Closing an energy window from both sides: 7 electrons in 8 orbitals of Sc(CH₃)(CO)⁻ with its Sc–C6 bond stretched to 3.55 Å

Sc(CH₃)(CO)⁻, linear at the metal, with its Sc–C6 bond stretched from 2.02 to 3.55 Å. Its heavy atoms lie along y. Bond lengths in Å: Sc–C2 2.22; C6–O 1.15. We keep 7 electrons in 8 localized ROHF/def2-SVP orbitals of the doublet, and freeze the other 38. Filled in the mean field: 1 = sp(C6), 2 = πz(C6–O), 3 = σ(Sc–C2). Half filled: 4 = πx*(C6–O). Empty: 5 = dxz(Sc), 6 = πz*(C6–O), 7 = dxy(Sc), 8 = σ*(Sc–C2).

H = Σ h_pq E_pq + ½ Σ (pq|rs)(E_pq E_rs − δ_qr E_ps), where E_pq = a_p†a_q + b_p†b_q, and a and b annihilate up and down electrons. Our bounds are for this finite model, defined by these rounded integrals, with h_pq = h_qp, (pq|rs) = (qp|rs) = (rs|pq) and all others zero. All energies are in millihartree.
h11 = −2195, h22 = −2210, h33 = −1357, h44 = −1719, h55 = −1049, h66 = −1927, h77 = −1136, h88 = −1088, h13 = −12, h18 = 120, h26 = −75, h38 = −11, h47 = −162
(11|11) = 587, (11|22) = 352, (11|33) = 117, (11|44) = 414, (11|55) = 167, (11|66) = 491, (11|77) = 193, (11|88) = 196, (22|22) = 629, (22|33) = 89, (22|44) = 379, (22|55) = 118, (22|66) = 516, (22|77) = 140, (22|88) = 131, (33|33) = 543, (33|44) = 117, (33|55) = 298, (33|66) = 100, (33|77) = 310, (33|88) = 346, (44|44) = 377, (44|55) = 167, (44|66) = 415, (44|77) = 189, (44|88) = 180, (55|55) = 553, (55|66) = 137, (55|77) = 495, (55|88) = 424, (66|66) = 572, (66|77) = 163, (66|88) = 158, (77|77) = 520, (77|88) = 433, (88|88) = 423
(12|12) = 16, (14|14) = 63, (16|16) = 72, (17|17) = 4, (18|18) = 14, (24|24) = 9, (26|26) = 134, (27|27) = 1, (35|35) = 2, (37|37) = 7, (38|38) = 71, (45|45) = 2, (46|46) = 17, (47|47) = 27, (48|48) = 4, (57|57) = 20, (58|58) = 14, (67|67) = 1, (68|68) = 2, (78|78) = 13
(11|13) = 5, (11|18) = −57, (11|26) = 94, (11|38) = 22, (11|47) = 56, (22|13) = 2, (22|18) = −31, (22|26) = −111, (22|38) = 12, (22|47) = 65, (33|13) = −5, (33|18) = 15, (33|26) = 8, (33|38) = −76, (33|47) = −31, (44|13) = 3, (44|18) = −32, (44|26) = 16, (44|38) = 20, (44|47) = 49, (55|13) = 4, (55|18) = 24, (55|26) = 14, (55|38) = 77, (55|47) = −62, (66|13) = 3, (66|18) = −50, (66|26) = 22, (66|38) = 15, (66|47) = 69, (77|13) = 5, (77|18) = 22, (77|26) = 15, (77|38) = 77, (77|47) = −61, (88|13) = 4, (88|18) = 22, (88|26) = 19, (88|38) = 41, (88|47) = −49
(12|16) = 32, (12|28) = −2, (12|68) = −5, (13|26) = 1, (13|38) = 4, (13|47) = −1, (14|17) = 14, (14|48) = −5, (14|78) = −5, (15|58) = 1, (16|28) = −4, (16|45) = 1, (16|57) = −1, (16|68) = −11, (17|48) = −3, (18|26) = −13, (18|38) = 5, (18|47) = −15, (24|27) = 2, (24|46) = 3, (24|67) = 1, (26|38) = 2, (27|46) = 1, (28|68) = 1, (34|78) = −1, (35|58) = 5, (37|48) = −1, (37|78) = 6, (38|47) = −12, (45|57) = −3, (46|67) = 5, (48|78) = −3

We want a narrow window on the energy E of the lowest doublet. Is the lower bound or the trial state more at fault? The variational 2-RDM (two-electron reduced density matrix) lower bound, or bootstrap, is a semidefinite program. Its unknowns are the one- and two-body moments (expectation values), and it minimizes ⟨H⟩ under conditions that the true state meets. The moments that it finds, the minimizer, need not be those of any state. They can be taken real, and averaged over spin rotations and the changes of orbitals' signs that leave H unchanged. For an open shell, averaging over rotations makes the program smaller but the bound weaker. We start with the sum rules ⟨N⟩ = 7, ⟨E_pq N⟩ = 7⟨E_pq⟩ and ⟨S²⟩ = ¾, and with ⟨O†O⟩ ≥ 0 for every O that removes two electrons (the P condition), adds two (Q) or moves one (G). At each step we try further conditions, going on to larger ones, up to a limit, if none gains much. We shortlist them by their results, and from that list keep the cheapest that gains at least two thirds as much as the best. We then try some larger trial states, and take the smallest that would gain more than that condition did. As if full CI were out of reach, we allow at most 1999 coefficients.

For orbital 1, say, α1 = a1†a1, β1 = b1†b1, α1′ = 1 − α1, n1 = E11, m1 = 2 − n1, q1 = n1 − 1, S1 is its spin, and z1, s1 and d1 project on zero, single and double occupation. A configuration lists the number of electrons in each orbital. The upper bound comes from a cheap configuration-interaction (CI) trial state, here CI in the configurations 22210000, 20210200, 02210200, 22010002, 11210101 and 22100011, at −7563.466. Its main configurations, with their weights rounded down, are 22210000 97.4%, 20210200 1.4%, 02210200 0.53%, 22010002 0.46%, 22100011 0.05%, 11210101 0.05%. We start from the minimizer's likeliest configuration, and add others, now and later, in order of their gains in perturbation theory. Numbers are computed in floating point unless they are called proved. Proved bounds are rounded outwards. Unproved energies and gains can be off by 1 in their last digit, as we round them so that they add up. Working uses the printed numbers, an expectation value given without working uses the unrounded moments, and a 0 may be a small number rounded.

Step 1. P, Q and G give −7574.818, which leaves a gap of 11.352. We show a few of the moments, rounded, in units of 10⁻⁴. We mostly pick ones that differ a lot from the trial state's, or that a test below depends on.
moment | meaning | trial state | minimizer
q4 | excess electrons in πx*(C6–O) | −6 | −886
s4 | πx*(C6–O) singly occupied | 9994 | 9086
m1n6 | holes in sp(C6) times electrons in πz*(C6–O) | 219 | 537
m2n6 | holes in πz(C6–O) times electrons in πz*(C6–O) | 583 | 775
m2q4 | holes in πz(C6–O) times excess electrons in πx*(C6–O) | 0 | 210
E74 | an electron from πx*(C6–O) to dxy(Sc) | 0 | −704
E83² | a pair from σ(Sc–C2) to σ*(Sc–C2) | −1345 | −1942
Against the trial state, the minimizer changes the terms of H that move no electrons by +18.63. Among the others, it saves most on moving a pair from σ(Sc–C2) to σ*(Sc–C2) (−4.24), then an electron from πx*(C6–O) to dxy(Sc) (−3.27), then two electrons from sp(C6) and πx*(C6–O) to dxy(Sc) and σ*(Sc–C2) (−3.27).

Erdahl's T1 condition is ⟨O†O + OO†⟩ ≥ 0 for any sum O of products of three annihilators. The three-body terms cancel. T2 is like T1, but for products of a creator followed by two annihilators. The negative eigenvalues of the whole T1 matrix, over spin orbitals, add up to −3699 in those units, with most weight on products of the orbitals 246 (10%), 358 (9%), 168 (8%) and 368 (6%). Those of T2 add up to −14146, led by 3†18 (4%), 3†14 (4%), 1†36 (4%) and 1†18 (3%).

To find the numbered tests, we scan thousands of simple inequalities at the minimizer, and pick a few that it breaks, favouring short ones with a large estimated gain.

(1) X = β4 + α6 − α2′ takes integer values, so X(X − 1) ≥ 0.
⟨½X(X − 1)⟩ = ⟨α2′ − α2′β4 − α2′α6 + β4α6⟩ = 201 − 162 − 199 + 74 = −86, which is impossible. The trial state gives 27.2.

(2) X = m1 + m2 − q4 − n6, or 5 less the electrons in sp(C6), πz(C6–O), πx*(C6–O) and πz*(C6–O), takes integer values, so X² ≥ X.
⟨X⟩ = ⟨m1 + m2 − q4 − n6⟩ = 316 + 402 − (−886) − 585 = 1019
⟨X²⟩ = ⟨1 + m1 + m2 + n6 + 2 z1 + 2 z2 − s4 + 2 d6 + 2 m1m2 − 2 m1q4 − 2 m1n6 − 2 m2q4 − 2 m2n6 + 2 q4n6⟩ = 10000 + 316 + 402 + 585 + 2(149) + 2(187) − 9086 + 2(256) + 2(277) − 2(34) − 2(537) − 2(210) − 2(775) + 2(−158) = 527
⟨½X(X − 1)⟩ = ½(527) − ½(1019) = −246, which is impossible. The trial state gives 0.

T2′ extends T2 by letting each of its two squares add its own single annihilators, on any of the same orbitals, to O. Braces limit O to some orbitals. Three sets in braces give the orbitals for each of O's three factors. We can ask that a few orbitals have a positive reduced density matrix, with only the electron numbers and spins that the other orbitals can complete. Its higher moments are new unknowns, shared with any other condition on those orbitals.
A condition's cost is its number of Lagrange multipliers: one for an equation or inequality, and r(r + 1)/2 for each spin block with r rows, which makes 6304 for P, Q and G. Its least eigenvalue is that of its matrix at the current minimizer, in the moments' units, with a row for each distinct product of operators. Its gain is the rise in the bound when we add it and solve again. A density matrix has a row for each allowed state. Higher moments are chosen to make the least eigenvalue as large as possible, even where kept conditions share them.
To search for good orbitals for a type of condition, we estimate the gains of many choices, solve with up to three of the most promising, and list the best. Other candidates may just take the orbitals of a numbered test. In all we solve with 11 conditions, and list 7.
condition | cost | least eigenvalue | gain
(2) alone | 1 | – | 2.194
density matrix of {1,3,8} | 105 | −9.4 | 1.929
density matrix of {2,4,6} | 105 | −11 | 0.949
T2 on {1,3}†{1,4}{4,8} | 126 | −89 | 0.827
(1) for every choice of orbitals | 168 | – | 0.842
T2′ on {1,3,8} | 606 | −177 | 1.482
T1 on {4,7}{1,2,6,8}{1,2,6,8} | 606 | −150 | 1.521
We keep (2) alone, and the gap falls to 9.158.

We can also lower the upper bound. The trial state has 11 coefficients, one for each spin-adapted configuration, and we try some with more.
trial state | coefficients | fall in energy
the same CI with 21210100 and 12200011 added | 15 | 1.036
the same CI with 21210100, 12200011, 22110001, 02220010, 20010202, 02210002, 22200010 and 12210001 added | 23 | 2.113
CI with a fixed number of electrons in each group of orbitals (2 in {1,8}, 2 in {2,6}, 2 in {3,7}, 1 in {4,5}) | 152 | −8.957
multireference CISD (up to two electrons moved from 22210000, 20210200 or 02210200) | 613 | 2.584
We move to multireference CISD (up to two electrons moved from 22210000, 20210200 or 02210200), at −7566.050, and the gap falls to 6.574.

Step 2.
moment | meaning | trial state | minimizer
n7 | electrons in dxy(Sc) | 58 | 312
s4 | πx*(C6–O) singly occupied | 9943 | 9623
m2q4 | holes in πz(C6–O) times excess electrons in πx*(C6–O) | −2 | 121
S4·S6 | spin correlation of πx*(C6–O) and πz*(C6–O) | 3 | 123
E74 | an electron from πx*(C6–O) to dxy(Sc) | −589 | −997

The negative eigenvalues of T1 add up to −2435, led by 246 (11%), 378 (10%), 167 (8%) and 168 (7%). Those of T2 add up to −10132, led by 3†18 (4%), 1†18 (3%), 2†18 (3%) and 1†38 (3%).

(3) This tests the spins and occupations of πz(C6–O), πx*(C6–O) and πz*(C6–O) with the T1 operators u = a2b4a6, v = a2a4b6 and w = b2a4a6, writing (u,v) for ⟨u†v + vu†⟩.
(u,u) = ⟨α2β4α6 + α2′β4′α6′⟩ = ⟨α2′ − α2′β4 − α2′α6 + β4α6⟩ = 197 − 144 − 196 + 87 = −56, which is already impossible
(v,v) = ⟨α2α4β6 + α2′α4′β6′⟩ = ⟨α2′ − α2′α4 − α2′β6 + α4β6⟩ = 197 − 113 − 185 + 87 = −14, which is already impossible
(w,w) = ⟨β2α4α6 + β2′α4′α6′⟩ = ⟨β2′ − β2′α4 − β2′α6 + α4α6⟩ = 197 − 144 − 185 + 169 = 37
(u,v) = ⟨−a4†b6†b4a6⟩ = 82
(u,w) = ⟨−a2†b4†b2a4⟩ = 31
(v,w) = ⟨−a2†b6†b2a6⟩ = −10
For O = 3u − 2v − w, (O,O) = 9(−56) + 4(−14) + 37 − 12(82) − 6(31) + 4(−10) = −1733, which is impossible. The trial state gives 371.

(4) The spin of πx*(C6–O) can couple to πz*(C6–O) only while that holds one electron, and S4·S6 is −¾ in a singlet and ¼ in a triplet. So S4·S6 ≤ ¼ s6.
⟨¼ s6 − S4·S6⟩ = ¼(45) − 123 ≈ −112, which is impossible. The trial state gives 1.7.

We solve with 12 conditions, and list 9.
condition | cost | least eigenvalue | gain
(4) alone | 1 | – | 0.321
(3) with any coefficients | 6 | −125 | 0.425
(4) for every choice of orbitals | 56 | – | 0.585
density matrix of {1,3,8} | 105 | −6.6 | 1.625
(3) for every choice of orbitals | 336 | – | 0.527
density matrices of {1,2,8}, {1,4,8}, {2,4,6} and {4,6,7} | 420 | −14 | 1.975
T2′ on {1,4,8} | 606 | −67 | 0.602
T2 on {1,2,6}†{4,8}{1,2,6} | 837 | −147 | 1.286
T1 on {1,2,4,6,8} | 875 | −131 | 1.245
We keep the density matrix of {1,3,8}, and the gap falls to 4.949.

trial state | coefficients | fall in energy
the same CI with 22000012, 11200111, 02200012, 12100012, 02120011, 02020012, 21010102 and 11110102 added | 632 | 0.068
multireference CISD (up to two electrons moved from 22210000, 20210200 or 22010002) | 657 | −0.047
CISDT (up to three electrons moved from 22210000) | 984 | −0.245
CISDTQ (up to four electrons moved from 22210000) | 1835 | 0.070
The condition gained more, so the trial state stays.

Step 3.
moment | meaning | trial state | minimizer
d6 | πz*(C6–O) doubly occupied | 214 | 244
s4 | πx*(C6–O) singly occupied | 9943 | 9688
m2q4 | holes in πz(C6–O) times excess electrons in πx*(C6–O) | −2 | 102
S4·S6 | spin correlation of πx*(C6–O) and πz*(C6–O) | 3 | 118
E74 | an electron from πx*(C6–O) to dxy(Sc) | −589 | −927
Against the trial state, the minimizer changes the terms of H that move no electrons by +11.09. Among the others, it saves most on moving an electron from πx*(C6–O) to dxy(Sc) (−3.75), then an electron from sp(C6) to σ*(Sc–C2) (−2.10), then a pair from sp(C6) to πz*(C6–O) (−2.10).

The negative eigenvalues of T1 add up to −1273, led by 246 (21%), 378 (10%), 167 (10%) and 146 (9%). Those of T2 add up to −5052, led by 6†46 (6%), 2†16 (4%), 2†24 (3%) and 1†26 (3%).

(5) W = S3·S6 − 3 S4·S6 vanishes unless πz*(C6–O) has an unpaired electron. If only orbital 3 has one too, W ≥ −¾, and if only 4 has, W ≥ −¾. If both have, W is −½ in the quartet and ½ ± ½√13 in the doublets. So, rounding down, W ≥ −(11/8) s6.
⟨(11/8) s6 + S3·S6 − 3 S4·S6⟩ = (11/8)(33) + (−1) − 3(118) ≈ −310, which is impossible. The trial state gives 17.9.

(6) This tests the spins and occupations of πz(C6–O), πx*(C6–O) and πz*(C6–O) with the T1 operators u = a2a4b6 and v = a2b4a6.
(u,u) = ⟨α2α4β6 + α2′α4′β6′⟩ = ⟨α2′ − α2′α4 − α2′β6 + α4β6⟩ = 196 − 107 − 184 + 84 = −11, which is already impossible
(v,v) = ⟨α2β4α6 + α2′β4′α6′⟩ = ⟨α2′ − α2′β4 − α2′α6 + β4α6⟩ = 196 − 139 − 194 + 84 = −53, which is already impossible
(u,v) = ⟨−a4†b6†b4a6⟩ = 78
For O = u − v, (O,O) = −11 + (−53) − 2(78) = −220, which is impossible. The trial state gives 55. Mixing in 220/275 ≈ 80% of the trial state would repair it, so alone it can close at most that much of the gap.

We solve with 11 conditions, and list 8.
condition | cost | least eigenvalue | gain
(5) alone | 1 | – | 0.269
(6) alone | 1 | – | 0.286
T1 on {2,4,6} | 37 | −127 | 0.431
T2′ on {4,6} | 81 | −144 | 0.281
density matrices of {1,2,8}, {1,4,8}, {2,4,6} and {4,6,7} | 420 | −14 | 1.430
density matrices of {2,4,6}, {3,4,6}, {4,5,6} and {4,6,7} | 420 | −14 | 0.530
T2 on {1,2,6}†{1,4,6}{2,4,6} | 1074 | −147 | 1.041
T1 on {1,2,6}{2,6,8}{1,2,4,7} | 1126 | −128 | 0.988
We keep the density matrices of {1,2,8}, {1,4,8}, {2,4,6} and {4,6,7}, and the gap falls to 3.519.

trial state | coefficients | fall in energy
the same CI with 22000012, 11200111 and 02200012 added | 620 | 0.048
the same CI with 22000012, 11200111, 02200012, 12100012, 02120011, 02020012, 21010102 and 11110102 added | 632 | 0.068
CI with at most three singly occupied orbitals | 1400 | −0.556
CISDTQ (up to four electrons moved from 22210000) | 1835 | 0.070
The condition gained more, so the trial state stays.

Step 4.
moment | meaning | trial state | minimizer
n7 | electrons in dxy(Sc) | 58 | 274
s4 | πx*(C6–O) singly occupied | 9943 | 9736
m2n6 | holes in πz(C6–O) times electrons in πz*(C6–O) | 667 | 730
E74 | an electron from πx*(C6–O) to dxy(Sc) | −589 | −899
E61² | a pair from sp(C6) to πz*(C6–O) | −1423 | −1553

The negative eigenvalues of T1 add up to −737, led by 378 (18%), 348 (7%), 246 (6%) and 126 (6%). Those of T2 add up to −3583, led by 1†26 (5%), 2†16 (4%), 6†26 (4%) and 2†17 (4%).

(7) This tests the amplitude for moving a pair from sp(C6) to πz*(C6–O) with the T1 operators u = a2a6b6 and v = a1b1a2.
(u,u) = ⟨α2α6β6 + α2′α6′β6′⟩ = ⟨α2′ − α2′α6 − α2′β6 + α6β6⟩ = 189 − 187 − 178 + 226 = 50
(v,v) = ⟨α1β1α2 + α1′β1′α2′⟩ = ⟨1 − α1′ − β1′ − α2′ + α1′β1′ + α1′α2′ + β1′α2′⟩ = 10000 − 116 − 116 − 189 + 95 + 37 + 45 = 9756
(u,v) = ⟨a6†b6†b1a1⟩ = −776
For O = 13u + v, (O,O) = 169(50) + 9756 + 26(−776) = −1970, which is impossible. The trial state gives 56.

We solve with 10 conditions, and list 6.
condition | cost | least eigenvalue | gain
T1 on {1,2,6} | 37 | −14 | 0.225
T2′ on {1,2,6} | 606 | −48 | 0.576
T1 on {1,3,4,7,8} | 875 | −58 | 0.505
density matrix of {1,2,4,6} | 944 | −1.0 | 1.341
T2 on {1,2,6}†{1,4,6}{2,4,6} | 1074 | −31 | 0.344
T1 on {6,8}{1,2,3,4,7}{1,2,3,4,7} | 1485 | −53 | 0.552
We keep the density matrix of {1,2,4,6}, and the gap falls to 2.178.

trial state | coefficients | fall in energy
the same CI with 22000012, 11200111 and 02200012 added | 620 | 0.048
the same CI with 22000012, 11200111, 02200012, 12100012, 02120011, 02020012, 21010102 and 11110102 added | 632 | 0.068
CISDTQ (up to four electrons moved from 22210000) | 1835 | 0.070
The condition gained more, so the trial state stays.

We stop here, at our limit of four steps.

These four additions cost 1470. Leaving out each addition in turn would lose 0.000, 1.172, 0.632 and 1.341. So (2) could now be dropped. For comparison, with the last trial state, P, Q and G would leave 4.636 with all of T1 at a cost of 15792, or 0.685 with all of T2′ at a cost of 164856.

For the member of the multiplet with Sz = S, which S₊ annihilates, instead of the average over rotations, P, Q and G alone would cost 18200 and leave an energy gap of 6.034.

For the conditions that we kept, the Lagrange multipliers write H as a constant plus terms with nonnegative expectation values (a sum-of-squares certificate, too long to print). Rounding them and the trial state, checking in exact arithmetic and rounding the result outwards proves −7568.228 ≤ E ≤ −7566.050.
Evaluating the certificate in the trial state shows where the remaining gap is, rounded so as to add up: 0.234 in P, 0.280 in Q, 1.121 in G, 0.003 in (2), 0.157 in the density matrix of {1,3,8}, 0.180 in the density matrices of {1,2,8}, {1,4,8}, {2,4,6} and {4,6,7} and 0.203 in the density matrix of {1,2,4,6}. Full CI, which is affordable here, gives −7566.122, so 0.072 of the gap is the trial state's own error.